Rydberg blockade on a king's graph with vacancies (12 atoms), at detuning Δ = 1

12 atoms sit on a square grid of spacing 1 (dots are empty):
  .  1  2  3
  .  4  5  .
  6  .  7  8
  9 10 11 12
A radius of 1.6 blockades 23 pairs: 1–2, 1–4, 1–5, 2–3, 2–4, 2–5, 3–5, 4–5, 4–6, 4–7, 5–7, 5–8, 6–9, 6–10, 7–8, 7–10, 7–11, 7–12, 8–11, 8–12, 9–10, 10–11, 11–12. No such pair may be doubly excited. In units of half the Rabi frequency, H = −Σ σˣᵢ − Δk on the allowed configurations, where k counts excited atoms and Δ = 1. Bound the lowest energy E₀.

Bounds, including those on Hψ/ψ, ⟨k⟩ and the cliques' levels, are rounded outwards (lower ones down, upper ones up). Widths come from the printed bounds.

Keeping the blockade only inside the cliques {1,2,4,5}, {3}, {6,9,10}, {7,8,11,12} enlarges the space, which can only lower the energy. Each clique is then a superatom whose drive grows as √size, with lowest level −(1 + √(1 + 4×4))/2 > −2.562, −(1 + √(1 + 4×3))/2 > −2.303 and −(1 + √(1 + 4×1))/2 > −1.619, so E₀ ≥ −2×2.562 − 2.303 − 1.619 = −9.046.

Off-diagonal elements are ≤ 0, so E₀ ≥ min Hψ/ψ for any ψ > 0 (Barta). The N(k) configurations with k excitations leave at most F(k) atoms free to be excited. Take ψ = 0.75ᵏ. Then Hψ/ψ (last column) is lowest for an excited set that leaves the most free:
k | N | such a set | its free atoms | F | −k/0.75 − k − 0.75F ≥
0 | 1 | {} | {1…12} | 12 | −9
1 | 12 | {3} | {1,4,6…12} | 9 | −9.09
2 | 43 | {1,3} | {6…12} | 7 | −9.92
3 | 52 | {1,3,6} | {7,8,11,12} | 4 | −10
4 | 15 | {1,3,6,7} | {} | 0 | −9.34
So this ψ gives E₀ ≥ −10.00. From above, ψ = 0.8ᵏ weights the rows by N×0.64ᵏ ≈ 1, 7.68, 17.6, 13.6, 2.52. The unrounded weights give ⟨k⟩ ≥ 2.2116, so E₀ ≤ −(1 + 2/0.8)⟨k⟩ ≤ −7.74.

Now let ψ be any function of k. Barta gives E₀ ≥ −9.74 if every ratio r(k) = ψ(k+1)/ψ(k) has F(k)r(k) ≤ 9.74 − k − k/r(k−1). Rounding each down:
  r(0) = 9.74/12 → 0.811
  r(1) = (9.74 − 1 − 1/0.811)/9 → 0.834
  r(2) = (9.74 − 2 − 2/0.834)/7 → 0.763
  r(3) = (9.74 − 3 − 3/0.763)/4 → 0.702
and finally 9.74 − 4 − 4/0.702 ≈ 0.042 ≥ 0. This is a tridiagonal eigenproblem with squared off-diagonals (k+1)F(k) = 12, 18, 21, 16. Rayleigh's upper bound replaces F(k) by its mean (k+1)N(k+1)/N(k), giving 12, 2²×43/12 ≈ 14.3, 3²×52/43 ≈ 10.9, 4²×15/52 ≈ 4.62.

Or each excited atom brings its own factor:
atoms | neighbours | factor | true occupation ≈
3 | 3: {2,5} | 1.3 | 0.66
9 | 9: {6,10} | 0.77 | 0.33
1 | 1: {2,4,5} | 0.92 | 0.47
6 | 6: {4,9,10} | 0.77 | 0.18
12 | 12: {7,8,11} | 0.64 | 0.22
2 | 2: {1,3,4,5} | 0.35 | 0.02
8 | 8: {5,7,11,12} | 0.64 | 0.20
10 | 10: {6,7,9,11} | 0.77 | 0.12
11 | 11: {7,8,10,12} | 0.64 | 0.12
4 | 4: {1,2,5,6,7} | 0.92 | 0.14
5 | 5: {1,2,3,4,7,8} | 0.35 | 0.01
7 | 7: {4,5,8,10,11,12} | 0.64 | 0.08
Of the 123 configurations, none is worse than the first of these three:
  {5,12} excited, {6,9,10} free: −2 − 1/0.35 − 1/0.64 − 3×0.77 ≥ −8.730
  {2,12} excited, {6,9,10} free: −2 − 1/0.35 − 1/0.64 − 3×0.77 ≥ −8.730
  {2,8} excited, {6,9,10} free: −2 − 1/0.35 − 1/0.64 − 3×0.77 ≥ −8.730
So E₀ ≥ −8.730, against −10.00 with one factor.

Barta's and Rayleigh's bounds, each optimized separately, with parameters counted after symmetry and widths relative to the 4.1932 that driving provably gains below −4:
  ψ(k), from the two tridiagonal eigenvalues (4 parameters): [−9.7313, −7.7853], 46%
  a factor per excited atom (12 parameters): [−8.7151, −8.1680], 13%
  × a function of k (15 parameters): [−8.6382, −8.1718], 11%
  × a factor per free atom (23 parameters): [−8.2828, −8.1921], 2.2%
  × pair factors at distance 2 in the blockade graph (43 parameters): [−8.2451, −8.1927], 1.2%
  eigenvector (all 123 configurations): [−8.1933, −8.1932]

Elsewhere ψ(k) gives [−2.60, −2.42] at Δ = −4, [−7.30, −5.87] at Δ = 0, [−12.60, −10.39] at Δ = 2 and [−80.79, −80.23] at Δ = 20. For large Δ the ends approach −4Δ − 16/Δ and −4Δ − 4.62/Δ.